Cutting [7]circulene into fragments: lower bounds in the Hubbard model

The molecule is C₂₈H₁₄, with the SMILES C1=CC2=CC=C3C=CC4=C5C3=C2C2=C3C(=CC=C12)C=CC1=C3C5=C(C=C1)C=C4. Its 28 carbons, numbered in that order, have one π orbital each, and the 35 bonds are 1–2–…–18, 19–20–…–26, 27–28, 1–18, 3–12, 6–11, 9–28, 10–23, 13–18, 14–22, 15–19, 21–26 and 24–27. The Hamiltonian is H = −t Σ hᵢⱼ + U Σ nᵢ↑nᵢ↓, where hᵢⱼ = Σσ (c†ᵢσ cⱼσ + h.c.) hops along a bond. Here t = 1 and U = 3, so energies are in units of t.

We bound E₀, the lowest energy of this finite lattice model with 28 π electrons, using interacting pieces of at most seven atoms.

Bounds are rounded outwards (lower ones down, upper ones up), unless marked “about”. Gaps and percentages come from the printed numbers.

From above, the best determinant found, which breaks spin symmetry with |n↑ − n↓| up to 0.59, gives −19.769 and a matrix-product state of bond dimension 300 gives E₀ ≤ −22.902, with a hopping energy of −35.9. For a lower bound, put xᵢ = nᵢ − 1 and qᵢ = xᵢ²/2. Since Σxᵢ = 0, the on-site terms equal 3Σqᵢ, and any multiple μΣxᵢ can be subtracted. If H is cut into pieces, E₀ is at least the sum of their lowest eigenvalues, each taken over all electron numbers N and spins S (Anderson's bound).

Start with the connected triples. Each term is shared equally among those of the 56 pieces that contain it. Here μ = 0. Like pieces share a row.

piece | how many | N, S | energy ≥
−(1/2)h₁₂ − (1/3)h₂₃ + (3/4)(q₁ + q₂) + (3/7)q₃ | 14 | 3, 1/2 | −0.8503
−(1/3)h₁,₁₈ − (1/4)h₁₃,₁₈ + (3/4)q₁ + (1/3)q₁₃ + (3/7)q₁₈ | 14 | 3, 1/2 | −0.5708
−(1/3)(h₁,₁₈ + h₁₇,₁₈) + (3/4)(q₁ + q₁₇) + (3/7)q₁₈ | 7 | 3, 1/2 | −0.6300
−(1/4)(h₃,₁₂ + h₁₁,₁₂) + (3/7)q₃ + (1/3)(q₁₁ + q₁₂) | 14 | 3, 1/2 | −0.5137
−(1/4)(h₁₀,₁₁ + h₁₁,₁₂) + (1/3)(q₁₀ + q₁₁ + q₁₂) | 7 | 3, 1/2 | −0.5257

So E₀ ≥ −14×0.8503 − 14×0.5708 − 7×0.6300 − 14×0.5137 − 7×0.5257 = −35.1771. The pieces' ground states disagree: ⟨h₁,₁₈⟩ is 1.01 in {1, 2, 18} but 1.45 in {1, 13, 18} (the symmetry-averaged trial state has 0.91), and ⟨q₃⟩ is 0.086 in {1, 2, 3} but 0.182 in {3, 4, 12} (the trial state has 0.168). Moving a little of a term to the piece where it contributes the higher energy raises the sum.

The next table tunes the shares, then adds a free-electron piece that spans the whole graph (its minimum is −Σ|one-electron levels|), and then lets overlapping pieces trade terms Sᵢ·Sⱼ, xᵢxⱼ and longer hops that cancel in the sum. Each entry has its own tuned μ.

pieces | how many | atoms in each | equal | tuned | free piece | trades | gap/hopping energy | seconds
bonds | 35 | 2 | −52.15 | −52.09 | −35.51 | −35.51 | 35% | 0.7
stars (an atom and its neighbours) | 28 | 3–4 | −30.88 | −27.54 | −27.54 | −27.48 | 13% | 1.6
connected triples | 56 | 3 | −35.18 | −32.80 | −30.31 | −30.24 | 20% | 1.9
hexagons and heptagons | 8 | 6–7 | −29.34 | −28.75 | −27.90 | −27.70 | 13% | 51
connected sets of four | 105 | 4 | −34.98 | −27.29 | −27.29 | −26.36 | 9.6% | 7.4
bonds with all their neighbours | 35 | 4–6 | −30.59 | −26.82 | −26.82 | −25.19 | 6.4% | 22

For the bonds with all their neighbours, the three steps remove 49%, 0% and 21% of the equal shares' gap. The stars end above the hexagons and heptagons, although the latter have up to seven atoms. Without the free piece, the tuned bonds do worse than simply dropping U, which gives about −40.22.

Here is a whole certificate on the bonds with all their neighbours, with the shares from the column “tuned” rounded. Here μ = 0. 14 pieces are left with no terms. Copies are images under the symmetries of H. A piece's slack is its mean in the symmetry-averaged trial state less its bound.

piece | copies | N, S | energy ≥ | slack
−0.5h₁₂ − 0.7h₂₃ − 0.3h₃₄ − 0.25h₃,₁₂ + 0.55q₁ + 2.3q₂ + 1.5q₃ + 0.15q₄ − 0.05q₁₂ | 14 | 5, 1/2 | −1.367 | 0.176
−0.25(h₃,₁₂ + h₆,₁₁ + h₁₀,₁₁ + h₁₂,₁₃) − 0.5h₁₁,₁₂ + 0.05(q₁₀ + q₁₃) + 1.5(q₁₁ + q₁₂) | 7 | 6, 0 | −1.099 | 0.208

So E₀ ≥ −14×1.367 − 7×1.099 = −26.831. The slacks of all copies add up to 3.920, which is this certificate's gap up to rounding, and 63% of that lies in the piece on {1, 2, 3, 4, 12} and its images. The best entry in the table of all the cuts gives −25.19 ≤ E₀ ≤ −22.902.